NH⁷⁺ at a bond length of 0.5, lowest π state: from a local energy fitted at a few configurations to a proof

An electron moves around two fixed nuclei on the z axis: A, of charge 7, at z = −0.25, and B, of charge 1, at z = 0.25. Its distances are a from A and b from B. E is the lowest level with angular momentum 1 about the z axis. In atomic units, without the constant Coulomb energy between A and B,
  H = −∇²/2 + V, with V = −7/a − 1/b.
A large variational calculation gives E ≈ −7.50131 (computed), and the continuum for this symmetry starts at 0. The task is to prove a lower bound without a basis set.

The configurations are |a − b| ≤ 0.5 ≤ a + b. Let c = (a² + b² − 0.25)/(2ab), the cosine of the angle between the directions to A and B. The lowest state is unique and has no nodes beyond those that its symmetry forces, so it is χ times a function of a and b, where χ = x + iy. As ∇²χ = 0, ∇²(χf) = χΔf, where Δf = ∇²f + 2∇χ·∇f/χ. Then
  |∇a|² = 1, |∇b|² = 1, ∇a·∇b = c, Δa = 4/a, Δb = 4/b.

The local energy of φ = χ exp(−S) is
  W = Hφ/φ = V + ΔS/2 − |∇S|²/2.
For any state ψ of this form, integration by parts gives ⟨ψ|H − W|ψ⟩ = ∫|∇ψ − ψ∇φ/φ|²/2 ≥ 0, so E ≥ inf W (Barta's inequality). Here S must be finite inside the region. It may have cusps, but no kink across a surface, which would add a delta function to W. It is easy to choose the coefficients that maximize the lowest W on a sample of configurations, but that proves nothing, since the optimum tends to push W down wherever it is not sampled. So minimize W numerically to find a counterexample, a simple configuration where W is lower, add it to the sample, and optimize again. The coefficients are rounded one at a time, optimizing the rest again. Rounding can lower W a little. The final bound is a round number just below inf W, and its gap to E comes from the printed numbers. Where W can diverge, the constraint is that its leading coefficient is not negative. Limits are for ε → 0⁺.

Take S = αa + βb + γ ln(2.5 − a + b) + δ ln(3 + a² + b²), for which
  ∂S/∂a = α + 2δa/(3 + a² + b²) − γ/(2.5 − a + b),
  ∂S/∂b = β + 2δb/(3 + a² + b²) + γ/(2.5 − a + b),
  ΔS = 4α/a + 4β/b + 20δ/(3 + a² + b²) − 4δa²/(3 + a² + b²)² − 4δb²/(3 + a² + b²)² − 8δabc/(3 + a² + b²)² − 4γ/(a(2.5 − a + b)) + 4γ/(b(2.5 − a + b)) − 2γ/(2.5 − a + b)² + 2γc/(2.5 − a + b)².
The last two terms of S were picked by scanning about 25 simple ones, with constants sized from the variational wave function. That scan already optimized S over all configurations, and proved E ≥ −7.5099 with
  S = 4.1732a − 0.487b + 1.99 ln(2.5 − a + b) + 0.16 ln(3 + a² + b²).
Here the coefficients are found again from a sample, and the known optimum's gap to E sets how finely to round, and when to stop.

Begin with a sample of typical configurations, drawn at random from the variational wave function and moved to the nearest points of a coarse grid:
  a = 0.15, b = 0.55 (on the side of A): W ≈ −48.48485 + 13.33333α + 3.636364β − 3.408641γ + 2.935157δ − (0.7071068α + 0.3214122β − 0.1329981γ + 0.170131δ)² − (0.6298367β + 0.2171851γ + 0.208367δ)²
  a = 0.3, b = 0.7 (on the side of A): W ≈ −24.7619 + 6.66667α + 2.85714β − 1.33911γ + 2.65129δ − (0.707107α + 0.555584β − 0.0522493γ + 0.335777δ)² − (0.437409β + 0.150831γ + 0.171054δ)²
  a = 0.75, b = 0.75 (in the midplane): W = −α²/2 − 7αβ/9 + 4αγ/45 − 64αδ/99 − β²/2 − 4βγ/45 − 64βδ/99 − 8γ²/225 − 256δ²/1089 + 8α/3 + 8β/3 − 8γ/225 + 2384δ/1089 − 32/3
  a = 0.375, b = 0.625 (on the side of A): W ≈ −20.2667 + 5.33333α + 3.2β − 0.82865γ + 2.70154δ − (0.707107α + 0.424264β − 0.102852γ + 0.300364δ)² − (0.565685β + 0.205704γ + 0.200243δ)²
  a = 1.125, b = 1.375 (on the side of A): W ≈ −6.94949 + 1.77778α + 1.45455β − 0.125553γ + 1.30444δ − (0.707107α + 0.664252β − 0.0155836γ + 0.555157δ)² − (0.242424β + 0.0881543γ + 0.108291δ)²

Round 1. The best coefficients for the sample are about δ = 1.8, γ = 8.6, β = −4.104 and α = 6.4384, and the lowest W in it is then −7.4523. That is above the computed E, so W must be lower somewhere else.
A counterexample is a = 0.5, b = ε (at B), where
  εW → 2β + γ − 1.
With these coefficients that is −0.61, so W → −∞. Add it to the sample.

Round 2. The best coefficients for the sample are about δ = 0.83, γ = 5.57, β = −2.285 and α = 5.4229, and the lowest W in it is then −7.4898. That is above the computed E, so W must be lower somewhere else.
A counterexample is a = 0.25, b = 0.25 (between A and B, in the midplane), where
  W ≈ −32 + 8α + 8β − 0.32γ + 3.2δ − (0.7071α − 0.7071β − 0.5657γ)².
With these coefficients that is −11.31. Add it to the sample.

Round 3. The best coefficients for the sample are about δ = 0.193, γ = 2.08, β = −0.54 and α = 4.2007, and the lowest W in it is then −7.5035.
A counterexample is a = 0.5002, b = 0.0002 (on the axis, on the side of B), where
  W ≈ −5013.9944 + 3.9984006α + 10000β + 4998.0008γ + 3.0293265δ − (0.70710678α + 0.70710678β + 0.21773197δ)².
With these coefficients that is −7.692. Add it to the sample.

Round 4. The best coefficients for the sample are about δ = 0.193, γ = 2.08, β = −0.5399 and α = 4.2007, and the lowest W in it is then −7.5035.
A counterexample is a = 0.51, b = 0.01 (on the axis, on the side of B), where
  W ≈ −113.7255 + 3.921569α + 200β + 98.03922γ + 3.016416δ − (0.7071068α + 0.7071068β + 0.2255662δ)².
With these coefficients that is −7.656. Add it to the sample.

Round 5. The best coefficients for the sample are about δ = 0.194, γ = 2.1, β = −0.548 and α = 4.2078, and the lowest W in it is then −7.5036.
A counterexample is a = 0.5, b = 0.1 (on the side of B), where
  W ≈ −24 + 4α + 20β + 7.41497γ + 3.01667δ − (0.707107α + 0.0707107β − 0.303046γ + 0.221242δ)² − (0.703562β + 0.33503γ + 0.0431633δ)².
With these coefficients that is −7.5690. Add it to the sample.

Round 6. The best coefficients for the sample are about δ = 0.198, γ = 2.14, β = −0.5629 and α = 4.2212, and the lowest W in it is then −7.5037.
A counterexample is a = 0.3, b = 0.4 (on the side of A), where
  W = −α²/2 + 5αγ/13 − 12αδ/65 − β²/2 − 5βγ/13 − 16βδ/65 − 25γ²/169 − 4γδ/169 − 8δ²/169 + 20α/3 + 5β − 400γ/507 + 512δ/169 − 155/6.
With these coefficients that is −7.5412. Add it to the sample.

Round 7. The best coefficients for the sample are about δ = 0.18, γ = 2.03, β = −0.51 and α = 4.1833, and the lowest W in it is then −7.5048.
A counterexample is a = 0.58, b = 0.14 (on the side of B), where
  W ≈ −19.2118 + 3.44828α + 14.2857β + 5.17905γ + 2.8977δ − (0.707107α + 0.461535β − 0.119209γ + 0.282918δ)² − (0.53571β + 0.260053γ + 0.0446957δ)².
With these coefficients that is −7.5153. Add it to the sample.

Round 8. The best coefficients for the sample are about δ = 0.18, γ = 2.04, β = −0.513 and α = 4.1868, and the lowest W in it is then −7.5049.
A counterexample is a = 1, b = 1 (in the midplane), where
  W = −α²/2 − 7αβ/8 + αγ/20 − 3αδ/4 − β²/2 − βγ/20 − 3βδ/4 − γ²/50 − 3δ²/10 + 2α + 2β − γ/50 + 17δ/10 − 8.
With these coefficients that is −7.5136. Add it to the sample.

Round 9. The best coefficients for the sample are about δ = 0.17, γ = 2.02, β = −0.503 and α = 4.181, and the lowest W in it is then −7.5084.
A counterexample is a = 0.25, b = 0.54 (on the side of A), where
  W ≈ −29.85185 + 8α + 3.703704β − 1.618827γ + 2.899968δ − (0.7071068α + 0.2726289β − 0.1557268γ + 0.1931942δ)² − (0.6524366β + 0.2338482γ + 0.2100806δ)².
With these coefficients that is −7.5154. Add it to the sample.

Round 10. The best coefficients for the sample are about δ = 0.16, γ = 2, β = −0.492 and α = 4.1776, and the lowest W in it is then −7.5087.
A counterexample is a = 0.34, b = 0.55 (on the side of A), where
  W ≈ −22.4064 + 5.88235α + 3.63636β − 0.903741γ + 2.82525δ − (0.707107α + 0.31782β − 0.143648γ + 0.242952δ)² − (0.631657β + 0.233084γ + 0.203277δ)².
With these coefficients that is −7.5107. Add it to the sample.

Round 11. The best coefficients for the sample are about δ = 0.159, γ = 1.97, β = −0.478 and α = 4.165, and the lowest W in it is then −7.5085.
A counterexample is a = 0.64, b = 0.14 (on the axis, on the side of B), where
  W ≈ −18.08036 + 3.125α + 14.28571β + 5.580357γ + 2.812657δ − (0.7071068α + 0.7071068β + 0.3216746δ)².
With these coefficients that is −7.5191. Add it to the sample.

Round 12. The best coefficients for the sample are about δ = 0.159, γ = 1.98, β = −0.482 and α = 4.169, and the lowest W in it is then −7.5088.
A counterexample is a = 0.3, b = 0.6 (on the side of A), where
  W ≈ −25 + 6.6667α + 3.3333β − 1.2472γ + 2.7893δ − (0.70711α + 0.39284β − 0.11224γ + 0.25961δ)² − (0.58794β + 0.20998γ + 0.2045δ)².
With these coefficients that is −7.5106. Add it to the sample.

Round 13. The best coefficients for the sample are about δ = 0.155, γ = 1.98, β = −0.4815 and α = 4.1713, and the lowest W in it is then −7.5088.
A counterexample is a = 0.66, b = 0.18 (on the side of B), where
  W ≈ −16.1616 + 3.0303α + 11.1111β + 3.98018γ + 2.76943δ − (0.707107α + 0.648776β − 0.0288764γ + 0.336488δ)² − (0.281228β + 0.139222γ + 0.0291932δ)².
With these coefficients that is −7.5105. Add it to the sample.

Round 14. The best coefficients for the sample are about δ = 0.155, γ = 1.98, β = −0.481 and α = 4.171, and the lowest W in it is then −7.5090.
A counterexample is a = 0.9, b = 1 (on the side of A), where
  W ≈ −8.77778 + 2.22222α + 2β − 0.105194γ + 1.78768δ − (0.707107α + 0.612826β − 0.0362619γ + 0.519427δ)² − (0.352767β + 0.13568γ + 0.146681δ)².
With these coefficients that is −7.5100. Add it to the sample.

Round 15. The best coefficients for the sample are about δ = 0.154, γ = 1.98, β = −0.481 and α = 4.1713, and the lowest W in it is then −7.5094.
No configuration is much lower now. With S = 4.1713a − 0.481b + 1.98 ln(2.5 − a + b) + 0.154 ln(3 + a² + b²), the inequality W ≥ −7.51, with its denominators cleared, was verified rigorously for all configurations by Bernstein subdivision. That proves E ≥ −7.51, which leaves a gap of 0.0087 to the computed E. This bound is worse than the −7.5099 that the scan had already proved. Without rounding, the lowest W in the sample could reach −7.5094 (computed). So no coefficients can give more than about that, and the rest of the gap needs more terms.